Raising a lower bound a few pairs of Majorana operators at a time: one As–Cl σ bond and one As–S π bond of the molecule S=[As]Cl

The molecule AsClS (SMILES S=[As]Cl). Bond lengths in Å: S–As 2.03; As–Cl 2.18. We keep 4 electrons in 4 localized RHF/def2-SVP orbitals, and freeze the other 62. Filled in the mean field: 1 = σ(As–Cl), 2 = π(S–As). Empty: 3 = π*(S–As), 4 = σ*(As–Cl).

Let a_p and b_p remove an up and a down electron from orbital p, and E_pq = a_p†a_q + b_p†b_q. Then H = Σ h_pq E_pq + ½ Σ (pq|rs) (E_pq E_rs − δ_qr E_ps) is defined by these rounded integrals, with h_pq = h_qp and (pq|rs) = (qp|rs) = (rs|pq). Any others are set to zero. That can drop small repulsion integrals, apart from their mean field, which we add to h. With that and the rounding, this H is only a model of the active space. Energies are in millihartree.
h11 = −1741, h22 = −1228, h33 = −1086, h44 = −1059, h23 = 47
(11|11) = 569, (11|22) = 224, (11|33) = 265, (11|44) = 389, (22|22) = 372, (22|33) = 319, (22|44) = 254, (33|33) = 327, (33|44) = 286, (44|44) = 352
(12|12) = 3, (13|13) = 5, (14|14) = 82, (23|23) = 88, (24|24) = 6, (34|34) = 14
(11|14) = −66, (11|23) = −48, (22|14) = 35, (22|23) = 46, (33|14) = 38, (33|23) = −12, (44|14) = 3, (44|23) = −44
(12|13) = −3, (12|24) = 3, (12|34) = −5, (13|24) = −4, (13|34) = 7, (14|23) = −13, (24|34) = −7

Number the spin orbitals so that c_p = a_p and c_(p+4) = b_p. Take the Majorana operators x_j = c_j† + c_j and w_j = c_j† − c_j, the second without its usual factor of i, to keep everything real. They all anticommute, and x_j† = x_j, w_j† = −w_j, x_j² = 1 and w_j² = −1. The occupation of spin orbital j is (1 − x_j w_j)/2. Then H is the average of this sum and its image under the exchange of up and down, j ↔ j + 4:
−3071 + 623.5 x1w1 − 36.5 x1w4 + 36.5 w1x4 + 293.5 x2w2 + 23 x2w3 − 23 w2x3 + 106 x3w3 + 5 x4w4 + 110.5 x1w1x2w2 − 22.5 x1w1x2w3 + 22.5 x1w1w2x3 + 130 x1w1x3w3 + 153.5 x1w1x4w4 + 142.25 x1w1x5w5 − 33 x1w4x5w5 + 33 w1x4x5w5 + 112 x1w1x6w6 − 24 x1w1x6w7 + 24 x1w1w6x7 + 132.5 x1w1x7w7 + 194.5 x1w1x8w8 + 16 x1x2w2w4 − 4.5 x1x2w3w4 + 4 x1w2x3w4 + 0.5 x1w2w3x4 + 0.75 x1w2x5w6 − 1.5 x1w3x5w6 − 1.5 x1w2w5x6 + 1.5 w1x3x5w6 + 1.5 x1w2x6w8 − 1.5 x1w2w6x8 − 2.5 x1w2x7w8 + 2.5 x1w2w7x8 + 15.5 x1x3w3w4 + 1.25 x1w3x5w7 + 1.5 x1w3w5x6 − 2.5 x1w3w5x7 − 2 x1w3x6w8 + 2 x1w3w6x8 + 3.5 x1w3x7w8 − 3.5 x1w3w7x8 + 20.5 x1w4x5w8 − 41 x1w4w5x8 + 17.5 x1w4x6w6 − 6.5 x1w4x6w7 + 6.5 x1w4w6x7 + 19 x1w4x7w7 + 1.5 x1w4x8w8 − 16 w1x2w2x4 + 0.5 w1x2x3w4 + 4 w1x2w3x4 + 0.75 w1x2w5x6 − 1.5 w1x3w5x6 − 1.5 w1x2x6w8 + 1.5 w1x2w6x8 + 2.5 w1x2x7w8 − 2.5 w1x2w7x8 − 4.5 w1w2x3x4 − 15.5 w1x3w3x4 + 1.25 w1x3w5x7 + 2 w1x3x6w8 − 2 w1x3w6x8 − 3.5 w1x3x7w8 + 3.5 w1x3w7x8 + 20.5 w1x4w5x8 − 17.5 w1x4x6w6 + 6.5 w1x4x6w7 − 6.5 w1x4w6x7 − 19 w1x4x7w7 − 1.5 w1x4x8w8 + 115.5 x2w2x3w3 + 124 x2w2x4w4 + 93 x2w2x6w6 + 23 x2w3x6w6 − 23 w2x3x6w6 + 159.5 x2w2x7w7 + 127 x2w2x8w8 − 18.5 x2w3x4w4 + 22 x2w3x6w7 − 44 x2w3w6x7 − 6 x2w3x7w7 − 22 x2w3x8w8 + 1.5 x2w4x6w8 − 3 x2w4w6x8 − 3.5 x2w4x7w8 + 3.5 x2w4w7x8 + 18.5 w2x3x4w4 + 22 w2x3w6x7 + 6 w2x3x7w7 + 22 w2x3x8w8 + 1.5 w2x4w6x8 + 3.5 w2x4x7w8 − 3.5 w2x4w7x8 + 136 x3w3x4w4 + 81.75 x3w3x7w7 + 143 x3w3x8w8 + 3.5 x3w4x7w8 − 7 x3w4w7x8 + 3.5 w3x4w7x8 + 88 x4w4x8w8

E₀ is the lowest energy of this finite-basis H for N↑ = 2 up and N↓ = 2 down electrons. ⟨H⟩ is linear in the moments, the expectation values of products of Majorana operators. As H is real, we can take the state to be real. Then products that are minus their own adjoint have moment zero, and so do those that change N↑ by an odd number. We also average the state over the exchange, so that images have the same moment. Minimizing ⟨H⟩ over all values of the moments that meet a chosen set of necessary conditions is a semidefinite program, and gives a lower bound (the moment or sum-of-squares hierarchy, or bootstrap).

The conditions that we impose are:
- Box bounds: every moment is within ±1.
- The square O†O has ⟨O†O⟩ ≥ 0 for every real combination O of the operators in a chosen basis, so that their moment matrix ⟨A†B⟩ is positive semidefinite. The basis can hold 1 and any product of two Majorana operators. The matrix has two blocks: mixed, for those that change N↑ by one, and same-spin, for the others. A moment enters the program when it first appears in H or in a condition, so a larger basis can bring new unknowns. So we test a candidate on the known part of its matrix, leaving out the operators whose products with it are new moments.
- Sum rules: ⟨(2N↑ − 4)P⟩ = ⟨(2N↓ − 4)P⟩ = 0 for every operator P that the basis can hold, where 2N↑ = 4 − x1w1 − x2w2 − x3w3 − x4w4 and 2N↓ = 4 − x5w5 − x6w6 − x7w7 − x8w8.

This H is small enough to diagonalize, so we do that first. To make a trial state, we take the main kets of the exact lowest state, and optimize and round their amplitudes. This trial state, which we don't normalize, gives an upper bound. Its kets give the occupations of the spin orbitals, whose creators stand in that order.
ψ = 500|11001100⟩ − 111|10101010⟩ − 32|01010101⟩ − 23|10101100⟩ − 23|11001010⟩ + 8|00110011⟩ − 7|01011010⟩ − 7|10100101⟩ − 5|10010110⟩ − 5|01101001⟩ − 2|00111100⟩ − 2|10011001⟩ − 2|11000011⟩ + |00110101⟩ + |01010011⟩
Its energy is U ≈ −4132.394, and its correlation energy, counted from its first ket, is 25. By the gap we mean U minus the lower bound, and by a gain or loss a rise or fall of the lower bound. We also use E₀ to judge our progress and decide when to stop.

We start with these operators in the basis:
Block same-spin: 1
The bound is then −5088.

At each step we look for single operators or small groups that would rule out the current minimizer, and shortlist them, mainly by cheap estimates that use ψ. We try each candidate by solving again, and keep the one that raises the bound most per operator. Those that we show or work through are picked afterwards: the winner, and a sample that favours large gains and violations. Choices are made before rounding, and ties or very near ties are broken arbitrarily. Gains, losses and computed bounds follow from the rounded gaps, so a very small gain or loss shows as zero. Moments, matrix entries, weights and other diagnostics are each rounded from unrounded values, so they can disagree in the last digits, or show as zero when small. Numbers are computed in floating point unless they are called proved. Proved bounds are rounded outwards, and the windows between them come from the printed numbers, as do percentages. By the minimizer we mean the optimal moments, taken near their analytic centre if they aren't unique.

In tables, O combines the new operators, and perhaps some already in the basis, so that its square has a negative average at the minimizer.

Steps 1 to 8, showing only what we keep:
step | gap | add | O | ⟨O†O⟩ | in ψ | gain
1 | 956 | x1x5, x1w5, w1x5 | x1x5 + x1w5 + w1x5 | −3.0 | 1.0 | 183
2 | 773 | x1w8 | x1x5 − x1w8 + w1x5 | −3.0 | 1.0 | 119
3 | 654 | w1x8 | w1x8 − 0.7 x1w5 + 0.7 x1w8 | −0.82 | 0.58 | 54
4 | 600 | x4w8 | x4w8 + 0.7 w1x5 − 0.7 w1x8 | −0.82 | 1.8 | 51
5 | 549 | w4x8, w4w8 | x4w8 + w4x8 − w4w8 | −3.0 | 1.0 | 106
6 | 443 | x2w2, w6x7 | x2w2 − w6x7 + 1 | −3.0 | 1.1 | 84
7 | 359 | x6w6 | x2w2 + x6w6 + 1 | −2.8 | 1.4 | 41
8 | 318 | x2x3, x2w3 | x2w3 − 0.7 x2x3 + 0.7 x6w6 | −0.81 | 0.57 | 76

The dual solution is a certificate: it writes ⟨H⟩ as the bound plus nonnegative terms, such as weighted squares. A term's slack is its value in ψ, so the slacks add up to the gap and show where the bound, or ψ, falls short. In a tight certificate, an operator's square can therefore have a large weight only if the operator nearly annihilates ψ. A certificate's split into squares isn't unique, so squares that we quote in different places can come from different splits.

Step 9. The gap is 242.0. We try 31 candidates, and show 6.
Terms with most slack, taking at most one from each block: 21(1 + ⟨w1x4w5x8⟩) has 18; 16(1 + ⟨x2w3x7w7⟩) has 18.
The off-diagonal moments that lower the minimizer's energy most, relative to ψ, are ⟨x1w1x6w7⟩ = 1 (−0.07 in ψ; coefficient −24 in ⟨H⟩, counting every term with this moment), ⟨x1w1w6x7⟩ = −1 (0.07 in ψ; coefficient 24 in ⟨H⟩), ⟨x1w1x2w3⟩ = 1 (−0.07 in ψ; coefficient −22.5 in ⟨H⟩) and ⟨x1w1w2x3⟩ = −1 (0.07 in ψ; coefficient 22.5 in ⟨H⟩).
add | O | ⟨O†O⟩ | in ψ | gain
w1x4 | w1x4 − 0.9 x2w2 + 0.9 x6w6 | −2.3 | 1.0 | 6.5
w2x3, x5w5, x7w7 | (no short one found with round coefficients and a sizeable violation) | – | – | 68.7
x5w8 | x5w8 − 0.9 x2w2 + 0.9 x6w6 | −2.3 | 1.0 | 9.2
w5x8 | w5x8 + 0.9 x2w2 − 0.9 x6w6 | −2.3 | 1.0 | 9.4
x2x7 | w4w8 − 0.7 x2x7 − 0.7 x4w8 | −0.81 | 0.59 | 3.4
x4w5 | w1x8 + 0.7 x1w8 + 0.7 x4w5 | −0.72 | 0.53 | 16.1
We keep w2x3, x5w5 and x7w7. To see why w2x3 and x2x3 go together, note that w2x3|11001100⟩ = −x2x3|11001100⟩. So this ket of ψ is annihilated by w2x3 + x2x3. Its square averages to 0.20 in ψ, against 1.0 for w2x3 alone. The new certificate has w2x3 in the square of x2x3 + 0.63 w2x3 − 0.55 x6w6 + 0.45 w6x7 + …, with weight 39, and its cross terms with w2x3 supply all of the coefficient 22 of ⟨w2x3w6x7⟩ in ⟨H⟩.

Step 10. The gap is 173.3. We try 31 candidates, and show 12.
(a) The minimizer has ⟨x1w1x2w3⟩ = 1 (−0.07 in ψ; coefficient −22.5 in ⟨H⟩), ⟨x1w1⟩ = −0.99 and ⟨x2w3⟩ = 0.04. For O = x5w5 − 0.7 x6w7 + 0.7,
⟨O†O⟩ = 1.98 − 1.4⟨x1w1x2w3⟩ + 1.4⟨x1w1⟩ − 0.98⟨x2w3⟩ = 1.98 − 1.40 − 1.39 − 0.04 = −0.85, against 0.62 in ψ.
Adding x6w7 would constrain ⟨x2w3x6w7⟩ and ⟨x1w1x2w3⟩, whose box-bound terms have slack 13 + 2 = 15. It gains 15.5.
(b) The minimizer has ⟨w1x2w2x4⟩ = 1 (0.00 in ψ; coefficient −16 in ⟨H⟩), ⟨w1x4x6w6⟩ = −1 (0.00 in ψ; coefficient −17.5 in ⟨H⟩) and ⟨x2w2x6w6⟩ = 0.66. For O = w1x4 − 0.9 x2w2 + 0.9 x6w6,
⟨O†O⟩ = 2.62 − 1.8⟨w1x2w2x4⟩ + 1.8⟨w1x4x6w6⟩ − 1.62⟨x2w2x6w6⟩ = 2.62 − 1.80 − 1.80 − 1.07 = −2.05, against 1.0 in ψ.
Adding w1x4 would constrain ⟨w1x4w6x7⟩, ⟨w1w2x3x4⟩, ⟨w1x2w3x4⟩, ⟨w1x4x7w7⟩ and 2 more, whose box-bound terms have slack 6 + 4 + 4 + 1 + 1 = 16. It gains 13.8.
Gains from other candidates: x1w1 → 4.4; x1w4 → 13.8; x1w4, w1x4 and x6w7 → 45.0; w1x4, w5x8 and x6w7 → 38.1; x5w8 → 17.2; w5x8 → 17.9; x2x6 → 1.5; w2x6 → 4.4; w3w6 → 1.5; x4w5 → 15.6.
We keep w5x8.

Step 11. The gap is 155.4. We try 30 candidates, and show 7.
(a) The minimizer has ⟨x1w1x2w3⟩ = 1 (−0.07 in ψ; coefficient −22.5 in ⟨H⟩), ⟨x1w1x5w5⟩ = 1.00 and ⟨x1w1x6w7⟩ = −0.08. For O = x1w1 − 0.7 x2w3 − 0.7 x5w5,
⟨O†O⟩ = 1.98 − 1.4⟨x1w1x2w3⟩ − 1.4⟨x1w1x5w5⟩ + 0.98⟨x1w1x6w7⟩ = 1.98 − 1.40 − 1.40 − 0.08 = −0.90, against 0.61 in ψ.
Adding x1w1 would constrain ⟨x1w1x2w3⟩, whose box-bound term has slack 2. It gains 4.3.
(b) The minimizer has ⟨w1x2w3x4⟩ = −1 (0.00 in ψ; coefficient 4 in ⟨H⟩), ⟨x1w1w2x3⟩ = −0.06, ⟨w1w2x3x4⟩ = −0.26 and ⟨x2w2x3w3⟩ = −1.00. For O = x6w7 + 0.6 w5x8 + 0.6 w6x7 − 0.5 x5w5,
⟨O†O⟩ = 1.97 + 1.2⟨w1x2w3x4⟩ + 1.2⟨x2w2x3w3⟩ − ⟨x1w1x2w3⟩ + 0.72⟨w1w2x3x4⟩ − 0.6⟨x1w1w2x3⟩ = 1.97 − 1.20 − 1.20 − 1.00 − 0.19 + 0.04 = −1.58, against 0.80 in ψ.
Adding x6w7 would constrain ⟨x2w3x6w7⟩, ⟨w1x2w3x4⟩ and ⟨x1w1x2w3⟩, whose box-bound terms have slack 13 + 4 + 2 = 19. It gains 19.0.
Gains from other candidates: x1w4 → 13.4; x5x8 and w6w7 → 1.7; x5w8 → 15.4; x1x8, x2w7 and w2w7 → 11.3; x4w5 → 15.7.
We keep x6w7.

Step 12. The gap is 136.4. We try 31 candidates, and show 10.
Terms with most slack: 21(1 + ⟨w1x4w5x8⟩) has 18; 7.0(1 − ⟨x3w4w7x8⟩) has 7; 6.5(1 − ⟨x1w4x6w7⟩) has 6.
Off the diagonal, the energy is lowered most by ⟨x1w4x7w7⟩ = −1 (0.00 in ψ; coefficient 19 in ⟨H⟩), ⟨w1x4w5x8⟩ = −1 (−0.13 in ψ; coefficient 20.5 in ⟨H⟩) and ⟨x1x2w2w4⟩ = −1 (0.00 in ψ; coefficient 16 in ⟨H⟩).
The minimizer has ⟨x1x2w2w4⟩ = −1 (0.00 in ψ; coefficient 16 in ⟨H⟩), ⟨x1w4x6w6⟩ = 1 (0.00 in ψ; coefficient 17.5 in ⟨H⟩) and ⟨x2w2x6w6⟩ = 0.58. For O = x1w4 + 0.9 x2w2 − 0.9 x6w6,
⟨O†O⟩ = 2.62 + 1.8⟨x1x2w2w4⟩ − 1.8⟨x1w4x6w6⟩ − 1.62⟨x2w2x6w6⟩ = 2.62 − 1.80 − 1.80 − 0.94 = −1.92, against 1.0 in ψ.
Adding x1w4 would constrain ⟨x1w4x6w7⟩, ⟨x1w4w6x7⟩, ⟨x1x2w3w4⟩, ⟨x1w2x3w4⟩ and 3 more, whose box-bound terms have slack 6 + 6 + 4 + 4 + 2 = 22. It gains 15.9.
Other candidates:
add | O | ⟨O†O⟩ | in ψ | gain
w1x4 | w1x4 − 0.9 w2x3 + 0.8 w5x8 − 0.6 x2x3 − 0.6 w6x7 | −1.2 | 1.5 | 1.2
x5w8 | x5w8 − 0.7 x2w2 + 0.7 x6w6 − 0.5 x6w7 | −2.2 | 1.2 | 19.9
w5w8 | w5x8 − 0.8 w5w8 + 0.6 x6w7 | −0.50 | 0.41 | 1.5
x6x7 | x6w7 − 0.8 x6x7 + 0.7 w5x8 | −0.34 | 0.69 | 1.3
w1w5, x4x8 | w1w5 + 0.7 x1w5 + 0.7 x4x8 | −0.81 | 0.41 | 18.0
x2x7 | w4w8 − 0.7 x2x7 − 0.7 x4w8 | −0.81 | 0.59 | 3.5
w2w7 | x1x5 + 0.7 x1w5 − 0.7 w2w7 | −0.81 | 0.59 | 1.5
w3x7 | w3x7 + 0.6 x1w5 + 0.6 x1w8 + 0.6 x4w8 | −1.6 | 2.0 | 9.5
x4w5 | w1x8 + 0.7 x1w8 + 0.7 x4w5 | −0.72 | 0.53 | 15.6
We keep x5w8. Note that x5w8|11001100⟩ = −w5x8|11001100⟩. So this ket of ψ is annihilated by x5w8 + w5x8. Its square averages to 0.001 in ψ, against 1.0 for x5w8 alone. The new certificate has x5w8 in the square of x2x3 + 0.83 x5w8 − 0.57 x2w3 + 0.46 w5x8 + …, with weight 6.9, and its cross terms with x5w8 supply all of the coefficient −6.5 of ⟨x1w4x6w7⟩ in ⟨H⟩.

Step 13. The gap is 116.5. We try 31 candidates, and show 7.
The minimizer has ⟨x1w3x5w6⟩ = 1 (0.00 in ψ; coefficient −1.5 in ⟨H⟩) and ⟨x1w1⟩ = −0.99. For O = x1x5 + 0.7 x1w5 − 0.7 w2w7,
⟨O†O⟩ = 1.98 + 1.4⟨x1w1⟩ − 1.4⟨x1w3x5w6⟩ = 1.98 − 1.39 − 1.40 = −0.81, against 0.59 in ψ.
Adding w2w7 would bring in the new moment ⟨w2w4w7w8⟩, and constrain ⟨x1w3x5w6⟩, whose box-bound term has slack 2. It gains 1.5.
Other candidates:
add | O | ⟨O†O⟩ | in ψ | gain
x1w4 | w2x3 + 0.8 x2x3 + 0.6 x1w4 + 0.3 w6x7 | −0.33 | 0.39 | 2.0
w1x4 | w5x8 + 0.7 w1x4 + 0.7 x5w8 | −0.71 | 0.53 | 17.1
x5x8 | x5w8 − 0.8 x5x8 − 0.6 x6w7 | −0.40 | 0.41 | 3.8
w2x7 | w2x7 − 0.6 x1w5 − 0.6 x1w8 − 0.6 x4w8 | −1.6 | 2.0 | 5.0
w3x6 | w3x6 − 0.6 x1w5 − 0.6 x1w8 − 0.6 x4w8 | −1.6 | 2.0 | 5.0
x4w5 | w1x8 + 0.7 x1w8 + 0.7 x4w5 | −0.71 | 0.53 | 15.6
We keep w1x4. The new certificate has w1x4 in the square of w5x8 + 0.85 x5w8 + 0.39 w1x4 − 0.21 x2x3 + …, with weight 26, and its cross terms with w1x4 supply all of the coefficient 20.5 of ⟨w1x4w5x8⟩ in ⟨H⟩.

Step 14. The gap is 99.4. We try 32 candidates, and show 11.
Terms with most slack: 7.0(1 − ⟨x3w4w7x8⟩) has 7; the square of x2x3 − 0.66 x2w2 − 0.6 x6w6 − 0.59 x2w3 + … with weight 27 has 6.
(a) The minimizer has ⟨x3w4w7x8⟩ = 1 (0.00 in ψ; coefficient −7 in ⟨H⟩), ⟨x1w3w5x7⟩ = 1 (0.00 in ψ; coefficient −2.5 in ⟨H⟩), ⟨w1x3w7x8⟩ = −1 (0.00 in ψ; coefficient 3.5 in ⟨H⟩) and ⟨w1w4x5x8⟩ = 0.12. For O = x3w7 + 0.6 w1x5 + 0.6 w1x8 + 0.6 w4x8,
⟨O†O⟩ = 2.08 − 1.2⟨x1w3w5x7⟩ + 1.2⟨w1x3w7x8⟩ − 1.2⟨x3w4w7x8⟩ − 0.72⟨w1w4x5x8⟩ = 2.08 − 1.20 − 1.20 − 1.20 − 0.09 = −1.61, against 2.0 in ψ.
Adding x3w7 would bring in the new moments ⟨w1w3x5x7⟩, ⟨x1x3w7w8⟩ and ⟨w3w4x7x8⟩, and constrain ⟨x3w4w7x8⟩, ⟨w1x3w7x8⟩ and ⟨x1w3w5x7⟩, whose box-bound terms have slack 7 + 3 + 2 = 12. It gains 9.1.
(b) The minimizer has ⟨w1x3x5w6⟩ = −1 (0.00 in ψ; coefficient 1.5 in ⟨H⟩) and ⟨w2x4x7w8⟩ = −1 (0.00 in ψ; coefficient 3.5 in ⟨H⟩). For O = x3w6 − 0.7 w1x5 − 0.7 w4x8,
⟨O†O⟩ = 1.98 + 1.4⟨w1x3x5w6⟩ + 1.4⟨w2x4x7w8⟩ − 0.98⟨w1w4x5x8⟩ = 1.98 − 1.40 − 1.40 − 0.12 = −0.94, against 1.9 in ψ.
Adding x3w6 would bring in the new moments ⟨x1x3w5w6⟩, ⟨x1x3w6w8⟩ and ⟨w2w4x7x8⟩, and constrain ⟨w2x4x7w8⟩, ⟨w1x3w6x8⟩ and ⟨w1x3x5w6⟩, whose box-bound terms have slack 3 + 2 + 2 = 7. It gains 4.9.
Gains from other candidates: w1w4 → 5.9; w3x4, x7w8 and w7x8 → 5.9; w1w8 and x3x7 → 6.5; x2x6 → 1.5; x2w6 → 4.4; x2w7, x3x7 and x3w7 → 20.5; w2x6 → 4.4; x3x7 → 3.5; w3x7 → 9.1.
We keep x3w7.

Step 15. The gap is 90.3. We try 31 candidates, and show 13.
(a) The minimizer has ⟨x1w3w5x6⟩ = −1 (0.00 in ψ; coefficient 1.5 in ⟨H⟩), ⟨x2w4w7x8⟩ = −1 (0.00 in ψ; coefficient 3.5 in ⟨H⟩), ⟨x1w3x6w8⟩ = 1 (0.02 in ψ; coefficient −2 in ⟨H⟩) and ⟨w1w4x5x8⟩ = 0.08. For O = w3x6 − 0.6 x1w5 − 0.6 x1w8 − 0.6 x4w8,
⟨O†O⟩ = 2.08 + 1.2⟨x1w3w5x6⟩ − 1.2⟨x1w3x6w8⟩ + 1.2⟨x2w4w7x8⟩ − 0.72⟨w1w4x5x8⟩ = 2.08 − 1.20 − 1.20 − 1.20 − 0.06 = −1.58, against 2.0 in ψ.
Adding w3x6 would bring in the new moments ⟨w1w3x5x6⟩, ⟨w1w3x6x8⟩ and ⟨x2x4w7w8⟩, and constrain ⟨x2w4w7x8⟩, ⟨x1w3x6w8⟩ and ⟨x1w3w5x6⟩, whose box-bound terms have slack 3 + 2 + 2 = 7. It gains 6.0.
(b) The minimizer has ⟨x1w2w3x4⟩ = −1 (−0.02 in ψ; coefficient 0.5 in ⟨H⟩) and ⟨x1w1⟩ = −0.98. For O = x5x8 + 0.7 w5x8 − 0.7 w6w7,
⟨O†O⟩ = 1.98 + 1.4⟨x1w1⟩ + 1.4⟨x1w2w3x4⟩ = 1.98 − 1.37 − 1.40 = −0.79, against 0.57 in ψ.
Adding x5x8 and w6w7 would bring in the new moments ⟨x1x4x6x7⟩ and ⟨w2w3x6x7⟩, and constrain ⟨x1w2w3x4⟩, whose box-bound term has slack 0. They gain 6.3, and separately they gain 4.5 and 0.8.
Gains from other candidates: x1x4 → 5.4; x1w4 → 2.3; w1w4 → 5.6; w5w8 → 3.8; x2w6 → 4.2; x2w6, x3w6 and w4x5 → 15.5; x2w7 → 6.4; w2x7 → 6.0; x3w6 → 6.4; x3x7 → 5.4; w4x5 → 2.0.
We keep x2w7. The new certificate has x2w7 in the square of w4x8 − 0.92 w4w8 + 0.71 w1x8 − 0.5 x2w7 + …, with weight 3.5, and its cross terms with x2w7 supply all of the coefficient 3.5 of ⟨x2w4w7x8⟩ in ⟨H⟩.

Step 16. The gap is 83.9. We try 31 candidates, and show 10.
Off the diagonal, the energy is lowered most by ⟨w1x2w2x4⟩ = 0.50 (0.00 in ψ; coefficient −16 in ⟨H⟩), ⟨x1x2w2w4⟩ = −0.49 (0.00 in ψ; coefficient 16 in ⟨H⟩) and ⟨w1x4w5x8⟩ = −0.45 (−0.13 in ψ; coefficient 20.5 in ⟨H⟩).
add | O | ⟨O†O⟩ | in ψ | gain
x1x4 | w1x4 + 0.8 x1x4 − 0.7 x2w2 − 0.5 x7w7 | −0.54 | 0.10 | 5.3
x1w4 | w1x4 + w5x8 + 0.8 x1w4 + 0.8 x5w8 | −0.30 | 0.071 | 2.2
w1w4 | w1w4 − 0.7 w1x4 − 0.7 x2x3 | −0.76 | 0.57 | 5.6
x5x8, w6w7 | x5x8 + 0.7 w5x8 − 0.7 w6w7 | −0.79 | 0.57 | 6.3
x2w6, x3w6, w4x5 | x2w6 − x3w6 + 0.8 w1x5 + 0.8 w4x5 + 0.8 w4x8 | −5.8 | 3.7 | 18.9
w2x6 | w2x6 + 0.6 x1w5 + 0.6 x1w8 + 0.6 x4w8 | −1.6 | 2.0 | 4.9
w2x7 | w2x7 − 0.6 x1w5 − 0.6 x1w8 − 0.6 x4w8 | −1.6 | 2.0 | 5.5
x3w6 | x3w6 − 0.6 w1x5 − 0.6 w1x8 − 0.6 w4x8 | −1.6 | 2.0 | 5.4
w3w6 | x1x5 + 0.7 x1w5 − 0.7 w3w6 | −0.79 | 0.59 | 1.5
w3x7 | x1w8 + 0.8 w3x7 + 0.6 x2w7 − 0.5 x3w7 | −1.2 | 1.6 | 3.4
We keep x2w6, x3w6 and w4x5.

Step 17. The gap is 65.0. We try 31 candidates, and show 12.
Terms with most slack: the square of w4x8 − 0.88 w4w8 + 0.75 w1x8 + 0.69 x3w7 + … with weight 4.0 has 7; the square of x2x3 − 0.65 x2w2 − 0.63 x6w6 − 0.59 x2w3 + … with weight 27 has 6.
(a) The minimizer has ⟨x3w4x7w8⟩ = −1 (0.00 in ψ; coefficient 3.5 in ⟨H⟩) and ⟨x4w4⟩ = 0.97. For O = w4w8 + 0.7 x3x7 − 0.7 x4w8,
⟨O†O⟩ = 1.98 + 1.4⟨x3w4x7w8⟩ − 1.4⟨x4w4⟩ = 1.98 − 1.40 − 1.36 = −0.78, against 0.60 in ψ.
Adding x3x7 would bring in the new moment ⟨x1x3x5x7⟩, and constrain ⟨x3w4x7w8⟩, whose box-bound term has slack 4. It gains 5.1.
(b) The minimizer has ⟨w1x2x3w4⟩ = −1 (−0.02 in ψ; coefficient 0.5 in ⟨H⟩). For O = w1w4 − 0.7 w1x4 − 0.7 x2x3,
⟨O†O⟩ = 1.98 − 1.4⟨x4w4⟩ + 1.4⟨w1x2x3w4⟩ = 1.98 − 1.36 − 1.40 = −0.78, against 0.57 in ψ.
Adding w1w4 would constrain ⟨w1x2x3w4⟩, whose box-bound term has slack 0. It gains 5.8.
Gains from other candidates: x1x4 → 5.5; w5w8 → 4.1; w1w8, x2x7 and x3x7 → 17.0; w1w8, x3x6 and x3x7 → 16.3; x2x7 → 4.4; x2x7, x3x7 and w4w5 → 16.9; w2x6 → 0.3; w2w7 → 2.3; x3x6, x3x7 and w4w5 → 17.1; x4x5 → 2.7.
We keep w1w4. Note that w1w4|11001100⟩ = w1x4|11001100⟩. So this ket of ψ is annihilated by w1w4 − w1x4. Its square averages to 0.018 in ψ, against 1.0 for w1w4 alone. The new certificate has w1w4 in the square of w1x4 − 0.96 w1w4 + 0.6 w5x8 − 0.59 + …, with weight 17.

Step 18. The gap is 59.2. We try 31 candidates, and show 8.
Off the diagonal, the energy is lowered most by ⟨x1w1x2w3⟩ = 0.16 (−0.07 in ψ; coefficient −22.5 in ⟨H⟩), ⟨x1w1w2x3⟩ = −0.15 (0.07 in ψ; coefficient 22.5 in ⟨H⟩) and ⟨x3w4x7w8⟩ = −1 (0.00 in ψ; coefficient 3.5 in ⟨H⟩).
add | O | ⟨O†O⟩ | in ψ | gain
w3x4, w3w4, w7x8 | w3x4 − 0.7 w3w4 + 0.7 w7x8 | −0.77 | 0.60 | 2.4
w1w8, x2x7, x3x7 | w1w8 − x2x7 + x3x7 + w4w8 | −4.0 | 4.0 | 16.9
x2x6 | w4w8 + 0.7 x2x6 − 0.7 x4w8 | −0.77 | 0.58 | 1.7
x2x7 | w4w8 − 0.9 x2x7 − 0.6 x4w8 + 0.5 x2w7 | −1.3 | 0.42 | 4.3
x2x7, x3x7, w4w5 | x2x7 − x3x7 − w4w5 − w4w8 | −4.0 | 4.0 | 17.1
w2x6 | x2w6 − 0.9 w2x6 − 0.8 x3w7 + 0.4 w4x5 | −0.60 | 0.91 | 0.2
x3x6, x3x7, w4w5 | x3x6 − x3x7 − w4w5 − w4w8 | −4.0 | 4.0 | 17.4
x3x7 | w4w8 + 0.7 x3x7 − 0.7 x4w8 | −0.77 | 0.60 | 5.1
We keep x3x6, x3x7 and w4w5. Note that x3x6|11001100⟩ = −x3w6|11001100⟩. So this ket of ψ is annihilated by x3x6 + x3w6. Its square averages to 0.20 in ψ, against 1.0 for x3x6 alone. The new certificate has x3x6 in the square of w4w8 − 0.79 x4w8 + 0.76 w4x5 − 0.36 x3x6 + …, with weight 4.9, and its cross terms with x3x6 supply all of the coefficient −3.5 of ⟨x2w4x7w8⟩ in ⟨H⟩.

Step 19. The gap is 41.8. We try 31 candidates, and show 9.
Off the diagonal, the energy is lowered most by ⟨x2w3w6x7⟩ = 0.51 (0.42 in ψ; coefficient −44 in ⟨H⟩), ⟨x1w1x2w3⟩ = 0.11 (−0.07 in ψ; coefficient −22.5 in ⟨H⟩) and ⟨x1w1w2x3⟩ = −0.11 (0.07 in ψ; coefficient 22.5 in ⟨H⟩).
add | O | ⟨O†O⟩ | in ψ | gain
w3x4, w3w4, w7x8 | w3x4 − 0.7 w3w4 + 0.7 w7x8 | −0.79 | 0.60 | 2.8
x6x7 | x6w7 − 0.9 x5w5 − 0.8 x6x7 + 0.4 x2w3 − 0.9 | −0.14 | 0.037 | 0.5
x1x8 | w1x8 + 0.7 x1x8 + 0.5 x2w6 − 0.5 x2w7 | −0.70 | 0.60 | 3.1
x1x8, w2w6 | x1x8 + 0.9 w2w6 + 0.8 w1x8 + 0.8 x2w6 | −2.4 | 0.21 | 5.5
x1x8, w2w7, w3w7 | x1x5 + x1x8 − w2w7 + w3w7 | −4.0 | 4.0 | 13.4
w1w5 | w1w5 + 0.6 w1x5 − 0.6 x3x6 + 0.6 x3x7 | −1.5 | 0.89 | 3.0
w1w8 | w1w8 − 0.9 x3x6 − 0.7 w1x8 − 0.6 x3w6 | −1.6 | 0.28 | 5.0
x2x6 | x2x6 + 0.6 w4w5 + 0.6 w4w8 + 0.5 x2w6 | −1.3 | 1.1 | 3.1
w3x7 | w4x5 + 0.9 w4w5 − 0.8 w3x7 + 0.6 x3x7 | −0.45 | 0.16 | 1.2
We keep w1w8. Note that w1w8|11001100⟩ = −x1w8|11001100⟩. So this ket of ψ is annihilated by w1w8 + x1w8. Its square averages to 0.018 in ψ, against 1.0 for w1w8 alone. The new certificate has w1w8 in the square of w4w8 + 0.88 w1w8 − 0.75 w4x8 + 0.66 x1w8 + …, with weight 19.

Step 20. The gap is 36.8. We try 31 candidates, and show 7.
Terms with most slack: the square of x2x3 − 0.69 x6w6 − 0.65 x2w3 + 0.51 w2x3 + … with weight 39 has 5; 3.5(1 + ⟨w3x4w7x8⟩) has 3.5.
(a) The minimizer has ⟨x1w3x5w6⟩ = 1 (0.00 in ψ; coefficient −1.5 in ⟨H⟩), ⟨x1w3x5w7⟩ = −1 (0.00 in ψ; coefficient 1.25 in ⟨H⟩), ⟨x1w3w7x8⟩ = 1 (0.00 in ψ; coefficient −3.5 in ⟨H⟩) and ⟨x1w2w7x8⟩ = −1. For O = x1x5 + x1x8 − w2w7 + w3w7,
⟨O†O⟩ = 4 − 2⟨x1w3x5w6⟩ + 2⟨x1w3x5w7⟩ + 2⟨x1w2w7x8⟩ − 2⟨x1w3w7x8⟩ = 4.00 − 2.00 − 2.00 − 2.00 − 2.00 = −4.00, against 4.0 in ψ.
Adding x1x8, w2w7 and w3w7 would bring in 7 new moments, and constrain ⟨x1w3w7x8⟩, ⟨x1w2w7x8⟩, ⟨x1w3x5w6⟩ and ⟨x1w3x5w7⟩, whose box-bound terms have slack 3.5 + 2.5 + 1.5 + 1.2 = 8.7. They gain 11.0, and separately they gain 0.3, 2.3 and 1.6.
(b) For O = x4x5 − 0.7 w3w6 + 0.7 w3w7,
⟨O†O⟩ = 1.98 + 1.4⟨x1w2w7x8⟩ − 1.4⟨x1w3w7x8⟩ = 1.98 − 1.40 − 1.40 = −0.82, against 2.0 in ψ.
Adding w3w6, w3w7 and x4x5 would bring in 7 new moments, and constrain ⟨x1w3w7x8⟩, ⟨x1w2w7x8⟩, ⟨x1w3x5w6⟩ and ⟨x1w3x5w7⟩, whose box-bound terms have slack 3.5 + 2.5 + 1.5 + 1.2 = 8.7. They gain 9.0, and separately they gain 1.7, 1.6 and 0.1.
Gains from other candidates: w3x4, w3w4 and w7x8 → 2.7; x4w4 → 0.9; w1w5 → 3.5; x2x6 → 3.1; w3x6 → 0.2.
We keep x1x8, w2w7 and w3w7. The new certificate has x1x8 in the square of w1x8 + 0.8 x1x8 − 0.63 x1x5 + 0.48 x1w8 + …, with weight 29.

Step 21. The gap is 25.82. We try 28 candidates.
Terms with most slack: the square of x2x3 − 0.76 x6w6 − 0.59 x2w3 + 0.56 w2x3 + … with weight 35 has 3.7; 3.5(1 + ⟨w3x4w7x8⟩) has 3.5.
Off the diagonal, the energy is lowered most by ⟨w3x4w7x8⟩ = −1 (0.00 in ψ; coefficient 3.5 in ⟨H⟩), ⟨w2x4w7x8⟩ = 1 (0.00 in ψ; coefficient −3.5 in ⟨H⟩) and ⟨x1w1w2x3⟩ = −0.05 (0.07 in ψ; coefficient 22.5 in ⟨H⟩).
As a check, we then solve for each operator not yet in block mixed, with these gains: x1x6 → 0.00; x1w6 → 0.00; x1x7 → 0.00; x1w7 → 0.00; w1w5 → 3.36; w1x6 → 0.00; w1w6 → 0.00; w1x7 → 0.00; w1w7 → 0.00; x2x5 → 0.00; x2w5 → 0.00; x2x6 → 3.19; x2x7 → 0.21; x2x8 → 0.00; x2w8 → 0.00; w2x5 → 0.00; w2w5 → 0.00; w2x6 → 0.91; w2w6 → 2.48; w2x7 → 1.08; w2x8 → 0.00; w2w8 → 0.00; x3x5 → 0.00; x3w5 → 0.00; x3x8 → 0.00; x3w8 → 0.00; w3x5 → 0.00; w3w5 → 0.00; w3x6 → 1.11; w3w6 → 1.94; w3x7 → 0.24; w3x8 → 0.00; w3w8 → 0.00; x4x5 → 1.85; x4w5 → 0.77; x4x6 → 0.00; x4w6 → 0.00; x4x7 → 0.00; x4w7 → 0.00; x4x8 → 7.07; w4x6 → 0.00; w4w6 → 0.00; w4x7 → 0.00; w4w7 → 0.00.
The best of these is also the best of our candidates. We keep x4x8.

Step 22. The gap is 18.75. We try 27 candidates, and show 7.
Terms with most slack: the square of x2x3 − 0.81 x6w6 − 0.58 x2w3 + 0.56 w2x3 + … with weight 32 has 3.6; 2.0(1 + ⟨x1w3w6x8⟩) has 2.0.
Off the diagonal, the energy is lowered most by ⟨x1w1w2x3⟩ = −0.04 (0.07 in ψ; coefficient 22.5 in ⟨H⟩), ⟨x1w1x2w3⟩ = 0.04 (−0.07 in ψ; coefficient −22.5 in ⟨H⟩) and ⟨x1w3w6x8⟩ = −1 (−0.02 in ψ; coefficient 2 in ⟨H⟩).
add | O | ⟨O†O⟩ | in ψ | gain
x1w2, w1w2, w6x8 | x1w2 + 0.7 w1w2 − 0.7 w6x8 | −0.80 | 0.59 | 1.23
x4w4 | x5w5 + 0.7 x4w4 + 0.4 x7w7 | −0.052 | 0.037 | 1.08
x5x8 | x5w8 − 0.9 x5x8 − 0.6 w1x4 + 0.5 w1w4 − 0.2 x6w7 | −0.043 | 0.037 | 1.51
w5w8 | x5w8 + w5w8 − 0.2 w1x4 − 0.2 x6w7 | −0.028 | 0.044 | 1.24
w1w5 | w1w5 + 0.6 w1x5 − 0.6 x3x6 + 0.6 x3x7 | −1.5 | 0.89 | 3.67
x2x6 | x2x6 + 0.6 w4w8 + 0.5 w1w8 + 0.5 w4w5 | −1.3 | 1.9 | 3.16
w2w6 | w2w6 + 0.6 x1x5 + 0.6 x1x8 + 0.6 x4x8 | −1.6 | 2.0 | 3.94
We keep w2w6. The new certificate has w2w6 in the square of w2w6 + 0.99 x3x7 + 0.61 x2w6 − 0.61 x3w7 + …, with weight 5.4, and its cross terms with w2w6 supply 11 of the coefficient 22 of ⟨w2x3w6x7⟩ in ⟨H⟩.

Steps 23 to 25, showing only what we keep:
step | gap | add | O | ⟨O†O⟩ | in ψ | gain
23 | 14.81 | x2x6 | x2x6 + 0.6 w4w8 + 0.5 w1w8 + 0.5 w4w5 | −1.3 | 1.9 | 5.20
24 | 9.61 | w1w5 | w1w5 + 0.7 x2x6 + 0.7 x3x7 − 0.5 x3x6 | −1.9 | 1.8 | 4.78
25 | 4.83 | w3w6 | x1x8 + 0.7 w1x8 − 0.7 w3w6 | −0.80 | 0.57 | 2.30

With 38 operators added, the bound is −4134.924 and the gap is 2.530. We stop here to keep the program small.

Gains from completing one block: same-spin → 1.984; mixed → 1.056.
Putting every allowed operator into the basis would leave a gap of 0.457.

The sum-of-squares certificate for the conditions that we chose, rounded to rational numbers and verified in exact arithmetic, proves E₀ ≥ −4134.925. These are some of its main squares:
weight | operator | slack
85 | w1x4 − 0.99 w1w4 − 0.26 x5w5 − 0.27 + … | 0.69
47 | x1x8 + 0.93 w1x8 − 0.55 w1w5 + 0.52 w1w8 + … | 0.11
46 | w4x5 + 0.97 w4w5 + 0.25 x1w8 − 0.2 x4x8 + … | 0.15
36 | x2w6 + 0.6 x3x6 + 0.58 w2w6 + 0.58 w2w7 + … | 0.08
24 | w1w5 + 0.81 w1x5 + 0.8 x1w5 + 0.67 x1x5 + … | 0.03
11 | w4x8 + 0.85 x1x5 − 0.82 x4x8 − 0.72 w4w8 + … | 0.05

With the trial state, we have proved −4134.925 ≤ E₀ ≤ −4132.393, a window of 2.532, or 10% of ψ's correlation energy. Our earlier diagonalization gave E₀ ≈ −4132.427, so the lower bound is off by 2.498 and the upper by 0.034.